The scattering length of the finite-range potential 1 + r in the s wave, bounded by its Born series

In the continuum in three dimensions, H = −∇² + g v(r) (ħ = 1, mass ½), with v(r) = 1 + r for r < 1 and v = 0 beyond. At zero energy and ℓ = 0 the radial function R approaches 1 − a/r. How tightly do N Born terms confine a at g = 20 and g = −0.86, and what changes with ℓ = 1?

Bounds are rounded outwards (lower ones down, upper ones up), as is the limit on the eigenvalues x, but coefficients in formulas go to the nearest. Percentages, except shares of μ, come from the printed numbers.

Expand R = Σ(−g)ⁿfₙ from the free solution f₀ = 1. Later orders are bounded and solve −fₙ₊₁″ − 2fₙ₊₁′/r = v fₙ with fₙ₊₁′(1) = −fₙ₊₁(1). Then a = m₀g − m₁g² + m₂g³ − …, with mₙ = fₙ₊₁(1).

v f₀ = 1 + r
f₁ = 5/6 − r²/6 − r³/12
m₀ = 7/12 ≈ 0.5833333
v f₁ = 5/6 + 5r/6 − r²/6 − r³/4 − r⁴/12
f₂ = 53/90 − 5r²/36 − 5r³/72 + r⁴/120 + r⁵/120 + r⁶/504
m₁ = 503/1260 ≈ 0.3992063
v f₂ = 53/90 + 53r/90 − 5r²/36 − 5r³/24 − 11r⁴/180 + r⁵/60 + 13r⁶/1260 + r⁷/504
f₃ = 37019/90720 − 53r²/540 − 53r³/1080 + r⁴/144 + r⁵/144 + 11r⁶/7560 − r⁷/3360 − 13r⁸/90720 − r⁹/45360
m₂ = 25013/90720 ≈ 0.2757165
v f₃ = 37019/90720 + 37019r/90720 − 53r²/540 − 53r³/360 − 91r⁴/2160 + r⁵/72 + 127r⁶/15120 + r⁷/864 − r⁸/2268 − r⁹/6048 − r¹⁰/45360
f₄ = 16893593/59875200 − 37019r²/544320 − 37019r³/1088640 + 53r⁴/10800 + 53r⁵/10800 + 13r⁶/12960 − r⁷/4032 − 127r⁸/1088640 − r⁹/77760 + r¹⁰/249480 + r¹¹/798336 + r¹²/7076160
m₃ ≈ 0.1905781
m₄ ≈ 0.1317394, m₅ ≈ 0.09106716, m₆ ≈ 0.06295180

These are moments of a positive measure μ on the eigenvalues x of the Birman–Schwinger kernel K = √v (−∇²)⁻¹ √v, and a = ∫ g dμ/(1 + gx). Here Tr K = 5/6 ≈ 0.83333, which exceeds each x, so 0 < x < 1/1.2. For g > −1.2, Jensen's inequality for dμ shows that (7g/12)/(1 + 503g/735) is below a for repulsion and above it for attraction. For x dμ it gives a ≤ 7g/12 − (503g²/1260)/(1 + 25013g/36216). For (1 − 1.2x)dμ, whose mean is (m₁ − 1.2m₂)/(m₀ − 1.2m₁) = 5167/7884, it gives a ≥ (47961g/98210)/(1 + 5167g/7884) + (55969g/589260)/(1 + 5g/6). With m₀m₂ − m₁² = 55969/38102400, m₀m₃ − m₁m₂ ≈ 0.0011028 and m₁m₃ − m₂² ≈ 0.000060395, the two-point Gauss rule sharpens the first formula to (7g/12 + 0.0387260g²)/(1 + 0.750741g + 0.0411157g²). Decimals are shown rounded, while these formulas, the Born sums and the bounds use unrounded ones. The tables use such rules for N moments, fixing nodes at the ends of the range as needed (Radau, Lobatto), and gaps are relative to a as found by direct integration.

At g = 20 the series diverges, its radius being below m₀/m₁ ≈ 1.461:
N | Born sum | lower | upper | gap
1 | 11.67 | 0.660 | 11.7 | 1320%
2 | −148.0 | 0.794 | 2.63 | 219%
3 | 2058 | 0.799 | 0.887 | 10%
4 | −28430 | 0.8366 | 0.881 | 5.3%
5 | 393100 | 0.8367 | 0.83919 | 0.30%
6 | −5435000 | 0.838486 | 0.83913 | 0.077%
7 | 7.514×10⁷ | 0.838488 | 0.8385254 | 0.0045%
Direct integration (uncertified) gives 0.8385197, so the upper bound has 96% of the slack at N = 4. The hard sphere's a ≤ 1 beats the upper bound up to N = 2.

At g = −0.86 the sector has no bound state, since 0.86 < 1.2:
N | Born sum | lower | upper | gap
1 | −0.5017 | −1.78 | −0.50 | 104%
2 | −0.7969 | −1.55 | −1.219 | 27%
3 | −0.9723 | −1.251 | −1.22883 | 1.8%
4 | −1.077 | −1.2306 | −1.2293649 | 0.10%
5 | −1.139 | −1.2293751 | −1.229367825 | 0.00059%
Direct integration (uncertified) gives −1.229367875, so the four-term sum misses by 12% and the Gauss rule by 0.00024%.

With ℓ = 1, R approaches r − a/r², R/r = Σ(−g)ⁿfₙ, f₀ = 1 and −fₙ₊₁″ − 4fₙ₊₁′/r = v fₙ with fₙ₊₁′(1) = −3fₙ₊₁(1):
v f₀ = 1 + r
f₁ = 5/18 − r²/10 − r³/18
m₀ = 11/90 ≈ 0.1222222
v f₁ = 5/18 + 5r/18 − r²/10 − 7r³/45 − r⁴/18
f₂ = 299/5400 − r²/36 − 5r³/324 + r⁴/280 + 7r⁵/1800 + r⁶/972
m₁ = 281/13608 ≈ 0.02064962
v f₂ = 299/5400 + 299r/5400 − r²/36 − 7r³/162 − 269r⁴/22680 + 47r⁵/6300 + 239r⁶/48600 + r⁷/972
f₃ = 208315/20575296 − 299r²/54000 − 299r³/97200 + r⁴/1008 + 7r⁵/6480 + 269r⁶/1224720 − 47r⁷/441000 − 239r⁸/4276800 − r⁹/104976
m₂ = 1223021/336798000 ≈ 0.003631319
m₃ = 50705/78810732
Now Tr K = 5/18 ≈ 0.27778 and Tr K² = 68/2025 ≈ 0.033580, so 0 < x < 1/5.4. For g > −5.4, 0.0225284g/(1 + 0.0971129g) + 0.0996938g/(1 + 5g/27) ≤ a ≤ 11g/90 − (281g²/13608)/(1 + 0.175854g). At g = 20 that is 0.577 ≤ a ≤ 0.616, around the integrated 0.5941, a gap of 6.6% instead of 10%. The Gauss rule (11g/90 + 0.00495497g²)/(1 + 0.209492g + 0.00568319g²) gives a ≥ 0.5931. Numerically, the largest x is 1/5.633 instead of 1/1.447, and its share of μ 94% instead of 99%.